How strongly can electrons and light ions of charge 2 bind?

Electrons of charge −1 and mass 1 neutralize ions of charge 2 and principal masses 10, 10 and 100, in three dimensions, with Coulomb forces, in Hartree units. Both are fermions, whose numbers of flavours (spins and valleys, electrons first) are (2, 2), (6, 2), (6, 8), (8, 1) or (8, 8). We bound e, the least energy per ion over all numbers of particles.

The ratios of lower to upper bounds come from the printed numbers, and are rounded up.

Freeze one species, and let the other, with ν flavours and density ρ, move among them. By the Lieb–Thirring inequality its kinetic energy is at least K∫ρ^(5/3), with K = 0.3(6π²/(1.456ν))^(2/3)/m, where the geometric mean mass m is 1 for electrons and 21.55 for ions. Each step is rounded to the safe side.

Baxter's inequality bounds the whole Coulomb energy by −pΣ1/Dᵢ, Dᵢ being a moving particle's distance to the nearest frozen one, and p = 5 for electrons or 8 for ions. Add and subtract μ for each moving particle. Minimizing over ρ, the well (p/r − μ)₊ around each frozen particle costs at most w/√μ, with w = (π²/2)(0.6/K)^(3/2)p³. So e ≥ −2μ − w/√μ for electrons, and −μ − 2w/√μ for ions.

Flavours | (2, 2) | (6, 2) | (6, 8) | (8, 1) | (8, 8)
electrons move: K | 2.235 | 1.074 | 1.074 | 0.8869 | 0.8869
w | 85.81 | 257.6 | 257.6 | 343.3 | 343.3
best μ | 7.72 | 16.1 | 16.1 | 19.5 | 19.5
e ≥ | −46.4 | −96.4 | −96.4 | −117 | −117
ions move: K | 0.1037 | 0.1037 | 0.04115 | 0.1646 | 0.04115
w | 35165 | 35165 | 140674 | 17585 | 140674
best μ | 1070 | 1070 | 2700 | 676 | 2700
e ≥ | −3221 | −3221 | −8115 | −2029 | −8115

Thomas–Fermi theory keeps the screening. By Teller's theorem its molecules lie above their separate atoms. For an atom of charge z, any screened potential zχ(br)/r with χ(0) = 1 gives E ≥ −1.6π(0.6/K)^(3/2)z^(5/2)I/√b − z²bJ/2, with I = ∫χ^(5/2)dy/√y and J = ∫χ′²dy. The best b turns that into −cz^(7/3)/K.

χ(y) | I, a Beta function | J | c ≤
(1 − y), cut at 1 | B(1/2, 7/2) = 0.9817 | 1 | 2.609
(1 − y)⁷, cut at 1 | B(1/2, 37/2) = 0.4149 | 49/13 | 2.287
(1 + y)^(−3/2) | B(1/2, 13/4) = 1.022 | 9/16 | 2.212
(1 + y)^(−5/2) | B(1/2, 23/4) = 0.7554 | 25/24 | 2.221

By the Lieb–Oxford inequality, exchange and correlation gain at most 1.64∫ρ^(4/3). A share x of the kinetic energy caps that at 1.64²/(4xK) for each moving particle (all for unit charge; moving ions have z = 1/2, and 16 times the energy). So e ≥ −a/(1 − x) − s/x, which at best is −(√a + √s)², with the atoms' a = 11.15/K and s = 1.3448/K for electrons, and 14.05/K and 10.7584/K for ions. Finally, split H = (T₁ + θV) + (T₂ + (1 − θ)V) to use both kinetic energies. Bounds −A and −B go with the coupling's square, so e ≥ −θ²A − (1 − θ)²B, or −AB/(A + B) at best.

Flavours | (2, 2) | (6, 2) | (6, 8) | (8, 1) | (8, 8)
electrons move: a | 4.989 | 10.39 | 10.39 | 12.58 | 12.58
s | 0.6018 | 1.253 | 1.253 | 1.517 | 1.517
e ≥ | −9.06 | −18.9 | −18.9 | −22.9 | −22.9
ions move: a | 135.5 | 135.5 | 341.5 | 85.36 | 341.5
s | 103.8 | 103.8 | 261.5 | 65.37 | 261.5
e ≥ | −477 | −477 | −1201 | −301 | −1201
electrons' θ, by Teller | 0.98 | 0.96 | 0.98 | 0.93 | 0.98
e ≥, both, by Baxter | −45.8 | −93.6 | −95.3 | −111 | −116
e ≥, both, by Teller | −8.90 | −18.2 | −18.7 | −21.3 | −22.5

From above, distant atoms with two electrons in one spherical 1s orbital and the direction-averaged reduced mass 100/107 give e ≤ −2.661. Fermi seas at ion density n give tn^(2/3) − un^(1/3), or −u²/(4t) at best.

Flavours | (2, 2) | (6, 2) | (6, 8) | (8, 1) | (8, 8)
t, kinetic | 9.249 | 4.516 | 4.436 | 3.830 | 3.671
u, exchange | 4.510 | 3.940 | 2.959 | 4.511 | 2.841
e ≤, seas | −0.549 | −0.859 | −0.493 | −1.32 | −0.549
best lower/best upper | 3.35 | 6.84 | 7.03 | 8.01 | 8.46

So the matter is stable, and its binding is known to within a factor that runs from 3.35 to 8.46.